Density-matrix conditions for a seven-site cluster with 11 bonds in the extended Hubbard model

The seven sites have one orbital each, and the 11 bonds are 1–2–3–4–5–6, 1–4, 2–5, 2–6, 3–6, 4–6 and 5–7. The Hamiltonian is H = −t Σ hᵢⱼ + U Σ nᵢ↑nᵢ↓ + V Σ (nᵢ − 1)(nⱼ − 1), where hᵢⱼ = Σσ (c†ᵢσ cⱼσ + h.c.) hops along a bond. Here t = 1, U = 2 and V = 1 on the bonds, so energies are in units of t.

We bound E₀, the lowest energy of this finite lattice model with six electrons and any spin, by minimizing ⟨H⟩ under conditions that every two-electron density matrix obeys. The dual solutions are verified in interval arithmetic.

Bounds are rounded outwards (lower ones down, upper ones up). Gaps, gains and their percentages come from the printed numbers, and those marked ≤ are rounded up.

The one-electron levels are −3.508, −0.793, −0.316, 0, 0.610, 1.472 and 2.535, so six free electrons close a shell below a gap of 0.316. The best determinant found gives E₀ ≤ −7.9931 and a Lanczos vector of spin 0 over 1225 determinants gives E₀ ≤ −8.1406, a correlation energy of 0.1475.

Averaged over spin rotations and the symmetry (2↔4), the one- and two-electron density matrices have 437 distinct entries, which fix ⟨H⟩ and are tied by ⟨Σnᵢ⟩ = 6 and ⟨c†c(Σnᵢ − 6)⟩ = 0. Condition D asks for ⟨A†A⟩ ≥ 0 for every combination A of products cc, which gives blocks of 28 singlet and 21 triplet pairs. Alone, it lets all 15 electron pairs take the ground state of two electrons with the one-body terms divided by 5, after the products of charges are expanded. That energy is at least −2.1642 for a singlet and −1.8775 for a triplet, so E₀ ≥ 11 + 15×(−2.1642) = −21.4630. This puts 5.06 electrons in one orbital.

Q does the same for c†c†, and G for c†c less a constant, with 49 charge and 49 spin operators. T1 and T2 ask for ⟨A†A + AA†⟩ ≥ 0 with A made of ccc or of c†cc, in which three-electron terms cancel; T2 has 343 spin-½ and 147 spin-3/2 operators. Symmetry splits the blocks further.

conditions | largest block | seconds | E₀ ≥ | gap/correlation energy
DQ | 22 | 0.2 | −11.031 | 1960%
DG | 37 | 0.3 | −8.242 | 69%
DQG | 37 | 0.4 | −8.2386 | 66%
DQG + T1 | 76 | 0.8 | −8.1897 | 33%
DQG + T2 terms within a bond | 48 | 0.5 | −8.2386 | 66%
DQG + T2 terms on any two sites | 99 | 0.8 | −8.2377 | 66%
DQG + T1 + T2 | 234 | 5.5 | −8.1607 | 14%

The optima found violate the missing conditions by these lowest eigenvalues, for A with a unit vector of coefficients over distinct products of spin orbitals.

optimum | Q (singlet, triplet) | G (charge, spin) | T1 (spin ½, 3/2) | T2 (spin ½, 3/2)
D | −1.8, −1.8 | −3.0, −10 | −1.9, −1.9 | −10, −10
DQ | imposed | −1.0, −0.34 | −0.44, −0.30 | −1.1, −0.45
DG | −0.019, −0.0023 | imposed | −0.052, −0.016 | −0.045, −0.022
DQG | imposed | imposed | −0.052, −0.016 | −0.024, −0.023
DQG + T1 | imposed | imposed | imposed | −0.0066, −0.0033

A most violated T2 operator at the DQG optimum has 0.2%, 64.1% and 35.7% of its weight on one, two and three sites. Of the 0.0779 that T1 and T2 gain together, T1 alone brings 63% and T2 within bonds 0%. Taking one block out of DQG lowers its unrounded bound by 2.277 for G's charge block, 0.148 for G's spin block, 0.022 for D's singlets, 0.019 for D's triplets and 0.002 for Q's singlets, and by under 0.001 for Q's triplets. Some of the uncertified optimal moments compare with the symmetry-averaged trial state's as follows.

moment | DQ | DQG | all five | trial state
⟨n₁⟩ | 0.916 | 1.224 | 1.452 | 1.518
⟨n₂⟩ | 0.974 | 0.613 | 0.432 | 0.380
⟨n₃⟩ | 0.823 | 0.998 | 1.086 | 1.114
⟨n₅⟩ | 0.909 | 1.197 | 1.299 | 1.326
⟨n₆⟩ | 0.738 | 0.706 | 0.743 | 0.754
⟨n₁↑n₁↓⟩ | 0.036 | 0.374 | 0.524 | 0.566
⟨n₂↑n₂↓⟩ | 0.089 | 0.116 | 0.040 | 0.026
⟨n₃↑n₃↓⟩ | 0.033 | 0.213 | 0.253 | 0.268
⟨n₅↑n₅↓⟩ | 0.077 | 0.351 | 0.406 | 0.423
⟨n₆↑n₆↓⟩ | 0.025 | 0.085 | 0.108 | 0.118
⟨h₁₂⟩ | 0.452 | 0.897 | 1.010 | 1.040
⟨h₂₃⟩ | 0.441 | 0.573 | 0.537 | 0.523
⟨h₂₅⟩ | 0.390 | 0.457 | 0.438 | 0.436
⟨h₂₆⟩ | 0.464 | 0.601 | 0.544 | 0.530
⟨h₃₆⟩ | 0.526 | 1.349 | 1.471 | 1.517
⟨S₁·S₂⟩ | −0.068 | −0.087 | −0.105 | −0.106
⟨S₂·S₃⟩ | −0.059 | −0.030 | −0.028 | −0.025
⟨S₂·S₅⟩ | −0.046 | −0.020 | −0.020 | −0.019
⟨S₂·S₆⟩ | −0.065 | −0.040 | −0.029 | −0.025
natural occupation 2 | 1.161 | 1.879 | 1.956 | 1.979
natural occupation 3 | 1.034 | 1.580 | 1.880 | 1.968
natural occupation 4 | 0.953 | 0.430 | 0.103 | 0.027
natural occupation 5 | 0.482 | 0.081 | 0.039 | 0.015

As the electron number N varies, the first three rungs give these lower bounds.

N | best determinant | trial spin | E₀ ≤ | DQ | DG | DQG | last gap/correlation energy
2 | −2.51756 | 0 | −2.56272 | −2.56273 | −2.56273 | −2.56273 | ≤0.03%
3 | −4.985 | 1/2 | −5.039 | −5.267 | −5.060 | −5.060 | 39%
4 | −6.674 | 1 | −6.743 | −7.646 | −6.806 | −6.805 | 90%
5 | −7.761 | 1/2 | −7.880 | −9.629 | −7.957 | −7.951 | 60%
6 | −7.9931 | 0 | −8.1406 | −11.031 | −8.242 | −8.2386 | 66%
7 | −7.175 | 1/2 | −7.359 | −11.415 | −7.577 | −7.535 | 96%
8 | −5.720 | 0 | −5.936 | −8.916 | −6.060 | −6.019 | 38%